Lowest level of a nonomino with repulsive, free and hard walls

· A · · ·
B C D E F
· G H I ·

In the union of these 9 unit squares, a particle has the energy ∫|∇ψ|² + ∮αψ², so that ∂ψ/∂n + αψ = 0 on the boundary. Here α = ∞ (hard, ψ = 0) along the bottom of B and the left of G; α = 0 (free, or Neumann) along the bottom of GHI and the right of I; and α = 1 on every other wall. Bound the lowest eigenvalue λ, in the continuum. Also bound s = ∫ψ² over the walls with α = 1, for the normalized ground state.

Bounds are rounded outwards (lower ones down, upper ones up). Gaps and the bounds on s come from the printed numbers.

Along a straight run of squares, the energy per unit probability is at least the lowest level of an interval with the same length and end coefficients.

direction | runs | length | α at the ends | level ≥
along x | A | 1 | 1, 1 | 1.707
along x | BCDEF | 5 | 1, 1 | 0.208
along x | GHI | 3 | 0, ∞ | 0.274
along y | ACG | 3 | 0, 1 | 0.157
along y | B | 1 | 1, ∞ | 4.115
along y | DH, EI | 2 | 0, 1 | 0.289
along y | F | 1 | 1, 1 | 1.707

No square's two runs are cheaper than C's, so slicing gives λ ≥ 0.365.

From above, try a piecewise bilinear ψ with these corner values:

 ·  1  1  ·  ·  ·
 0  2  4  6  5  3
 0  0  8 12  9  2
 ·  0  9 14 16  ·

Summed over A to I, ∫|∇ψ|² = (34 + 16 + 192 + 208 + 178 + 160 + 436 + 136 + 148)/6 = 754/3 and ∫ψ² = (160 + 16 + 528 + 2128 + 2392 + 886 + 868 + 4228 + 5920)/36 = 8563/18. The integral of ψ² is 373/3 where α = 1. So λ ≤ 6762/8563 ≤ 0.7897.

Hersch's method gives each shared edge its own number p, and adds p∫ψ² over that edge to the energy on one side and −p∫ψ² on the other, which changes nothing in total. Each square then separates into intervals with these Robin coefficients at their ends (α at walls), and λ is at least the lowest square's level. The table gives each interval's two coefficients and its ground state, with rounded constants and coordinates measured within the square, and adds up the exact levels, each rounded down.

square | x ends: ground state | y ends: ground state | level ≥
A | (1, 1): cos(1.31x − 0.65) | (−1.01, 1): cosh(1.01(1−y) + 2.6) | 1.707 − 1.024 = 0.683
B | (1, −1.82): cosh(1.85x + 0.61) | (∞, 1): sin(2.03y) | −3.412 + 4.115 = 0.703
C | (1.82, −0.66): sinh(0.172x + 0.095) | (−0.02, 1.01): cos(0.849y + 0.024) | −0.030 + 0.719 = 0.689
D | (0.66, −0.11): cos(0.634x − 0.81) | (−0.33, 1): sin(0.526(1−y) + 0.48) | 0.401 + 0.276 = 0.677
E | (0.11, 1.01): cos(0.939x − 0.12) | (−0.61, 1): sinh(0.442(1−y) + 0.47) | 0.881 − 0.195 = 0.686
F | (−1.01, 1): cosh(1.01(1−x) + 2.6) | (1, 1): cos(1.31y − 0.65) | −1.024 + 1.707 = 0.683
G | (∞, −0.77): sin(0.812x) | (0, 0.02): cos(0.141y) | 0.659 + 0.019 = 0.678
H | (0.77, −0.18): cos(0.613x − 0.90) | (0, 0.33): cos(0.545y) | 0.375 + 0.296 = 0.671
I | (0.18, 0): cos(0.412(1−x)) | (0, 0.61): cos(0.710y) | 0.169 + 0.503 = 0.672

Hence λ ≥ 0.671, set by H. Subdividing tightens this. Each row below uses the optimal p on its grid for the lower bound, and Rayleigh–Ritz with piecewise biquadratic functions for the upper one. Graded parts grow as 1:3:5:… from both ends.

parts per side | numbers p | functions | lower | upper | gap/upper | time
1 | 10 | 48 | 0.677 | 0.720 | 6.0% | 5 ms
2 equal | 56 | 168 | 0.693 | 0.714 | 2.9% | 10 ms
4 graded | 256 | 624 | 0.7045 | 0.7107 | 0.87% | 20 ms
8 graded | 1088 | 2400 | 0.7084 | 0.7101 | 0.24% | 70 ms
16 graded | 4480 | 9408 | 0.70954 | 0.71000 | 0.065% | 0.4 s

If α = 1 is changed to β, the old ground state shows that the new level is at most 0.71000 + (β − 1)s.

β | lower | upper | hence
0.5 | 0.56230 | 0.56286 | s ≤ 0.296
0.9 | 0.68751 | 0.68827 | s ≤ 0.225
1.1 | 0.72850 | 0.72933 | s ≥ 0.185
1.5 | 0.78814 | 0.78911 | s ≥ 0.156

The best biquadratic trial state has s = 0.205, with 68.1% along the top of DEF, 18.3% along the bottom of F, 5.7% along the right of F, 3.7% along the right of A and 4.2% along the other four.